Power iteration with two-sided bounds for hard-core bosons on a pentagonal bipyramid

The bonds ⟨ij⟩ are 1–2, 1–5, 1–6, 1–7, 2–3, 2–6, 2–7, 3–4, 3–6, 3–7, 4–5, 4–6, 4–7, 5–6, 5–7. N bosons, at most one to a site, have H = Σ [V nᵢnⱼ − t(bᵢ†bⱼ + bⱼ†bᵢ)]. Enclose the lowest eigenvalue E₀ for
  (a) N = 4; t = 2; V = 1
  (b) N = 4; t = 1; V = 3
  (c) N = 4; t = 1; V = −2
  (d) N = 4; t = 1; V = 2

Bounds are rounded outwards (lower ones down, upper ones up). Percentages come from the rounded numbers as printed.

(a) No off-diagonal element is positive, so by Perron–Frobenius some ground state is nonnegative and has every symmetry. Up to the site permutations (1 2 3 4 5), (6 7) and (1 2)(3 5), the amplitudes (with their weights) are ψ₁ on 1111000 (5), ψ₂ on 1110010 (10), ψ₃ on 1101010 (10), ψ₄ on 1100011 (5), ψ₅ on 1010011 (5). The weight w counts the configurations that share an amplitude. H is symmetric for the squared norm Σ wψ², and ⟨H⟩ = Σ wψ(Hψ)/Σ wψ². On the amplitudes, H acts as
  (Hψ)₁ = −ψ₁ − 8ψ₂ − 8ψ₃
  (Hψ)₂ = −4ψ₁ + 5ψ₂ − 4ψ₃ − 4ψ₄ − 2ψ₅
  (Hψ)₃ = −4ψ₁ − 4ψ₂ − 2ψ₄ − 4ψ₅
  (Hψ)₄ = −8ψ₂ − 4ψ₃ + 5ψ₄ − 4ψ₅
  (Hψ)₅ = −4ψ₂ − 8ψ₃ − 4ψ₄

For any positive ψ, E₀ lies between the least and the greatest ratio Hψ/ψ (Collatz–Wielandt), taken entry by entry. A well-chosen constant minus H amplifies the ground state. Apply 7 − H repeatedly, removing common factors. Each row gives valid bounds, rounded outwards, with the first entry that sets each, and the best are kept:
ψ | Hψ | least ratio | greatest ratio
(1, 1, 1, 1, 1) | (−17, −9, −14, −11, −16) | −17.0000 (ψ₁) | −9.0000 (ψ₂)
(24, 16, 21, 18, 23) | (−320, −218, −288, −214, −304) | −13.7143 (ψ₃) | −11.8888 (ψ₄)
(488, 330, 435, 340, 465) | (−6608, −4332, −5812, −4540, −6160) | −13.5410 (ψ₁) | −13.1272 (ψ₂)
The last ψ has ⟨H⟩ = −77741320/5831095 ≤ −13.3321.

Hence −13.5410 ≤ E₀ ≤ −13.3321, a gap of 1.3% of the trial energy's depth below the best unsymmetrized configuration (at 3). Numerically (uncertified) E₀ ≈ −13.3333, so the lower bound has over 99% of the slack.

(b) Now
  (Hψ)₁ = 7ψ₁ − 4ψ₂ − 4ψ₃
  (Hψ)₂ = −2ψ₁ + 15ψ₂ − 2ψ₃ − 2ψ₄ − ψ₅
  (Hψ)₃ = −2ψ₁ − 2ψ₂ + 10ψ₃ − ψ₄ − 2ψ₅
  (Hψ)₄ = −4ψ₂ − 2ψ₃ + 15ψ₄ − 2ψ₅
  (Hψ)₅ = −2ψ₂ − 4ψ₃ − 2ψ₄ + 10ψ₅

Apply 14 − H repeatedly:
ψ | Hψ | least ratio | greatest ratio
(1, 1, 1, 1, 1) | (−1, 8, 3, 7, 2) | −1.0000 (ψ₁) | 8.0000 (ψ₂)
(15, 6, 11, 7, 12) | (37, 12, 37, 35, 50) | 2.0000 (ψ₂) | 5.0000 (ψ₄)
(173, 72, 117, 63, 118) | (455, 256, 381, 187, 442) | 2.6300 (ψ₁) | 3.7458 (ψ₅)
The last ψ has ⟨H⟩ = (393575 + 184320 + 445770 + 58905 + 260780)/(149645 + 51840 + 136890 + 19845 + 69620) ≤ 3.1399.

Hence 2.6300 ≤ E₀ ≤ 3.1399, a gap of 8.7% of the trial energy's depth below the best unsymmetrized configuration (at 9). Numerically E₀ ≈ 3.1094, so the lower bound has 94% of the slack.

(c) Now
  (Hψ)₁ = −8ψ₁ − 4ψ₂ − 4ψ₃
  (Hψ)₂ = −2ψ₁ − 10ψ₂ − 2ψ₃ − 2ψ₄ − ψ₅
  (Hψ)₃ = −2ψ₁ − 2ψ₂ − 10ψ₃ − ψ₄ − 2ψ₅
  (Hψ)₄ = −4ψ₂ − 2ψ₃ − 10ψ₄ − 2ψ₅
  (Hψ)₅ = −2ψ₂ − 4ψ₃ − 2ψ₄ − 10ψ₅

Apply −8 − H repeatedly:
ψ | Hψ | least ratio | greatest ratio
(1, 1, 1, 1, 1) | (−16, −17, −17, −18, −18) | −18.0000 (ψ₄) | −16.0000 (ψ₁)
(8, 9, 9, 10, 10) | (−136, −154, −154, −174, −174) | −17.4000 (ψ₄) | −17.0000 (ψ₁)
(36, 41, 41, 47, 47) | (−616, −705, −705, −810, −810) | −17.2341 (ψ₄) | −17.1111 (ψ₁)
(328, 377, 377, 434, 434) | (−5640, −6482, −6482, −7470, −7470) | −17.2120 (ψ₄) | −17.1936 (ψ₂)
The last ψ has ⟨H⟩ = −90543680/5264060 ≤ −17.2003.

Hence −17.2120 ≤ E₀ ≤ −17.2003, a gap of 0.16% of the trial energy's depth below the best unsymmetrized configuration (at −10). Numerically E₀ ≈ −17.2004, so the lower bound has over 99% of the slack.

(d) Now
  (Hψ)₁ = 4ψ₁ − 4ψ₂ − 4ψ₃
  (Hψ)₂ = −2ψ₁ + 10ψ₂ − 2ψ₃ − 2ψ₄ − ψ₅
  (Hψ)₃ = −2ψ₁ − 2ψ₂ + 6ψ₃ − ψ₄ − 2ψ₅
  (Hψ)₄ = −4ψ₂ − 2ψ₃ + 10ψ₄ − 2ψ₅
  (Hψ)₅ = −2ψ₂ − 4ψ₃ − 2ψ₄ + 6ψ₅

Apply 10 − H repeatedly:
ψ | Hψ | least ratio | greatest ratio
(1, 1, 1, 1, 1) | (−4, 3, −1, 2, −2) | −4.0000 (ψ₁) | 3.0000 (ψ₂)
(14, 7, 11, 8, 12) | (−16, −8, −8, 6, −2) | −1.1429 (ψ₁) | 0.7500 (ψ₄)
(78, 39, 59, 37, 61) | (−80, −19, −39, −26, −22) | −1.0257 (ψ₁) | −0.3606 (ψ₅)
(860, 409, 629, 396, 632) | (−712, −312, −424, −198, −334) | −0.8280 (ψ₁) | −0.5000 (ψ₄)
The last ψ has ⟨H⟩ = −8452120/12108420 ≤ −0.6980.

Hence −0.8280 ≤ E₀ ≤ −0.6980, a gap of 1.9% of the trial energy's depth below the best unsymmetrized configuration (at 6). Numerically E₀ ≈ −0.7004, so the lower bound has 98% of the slack.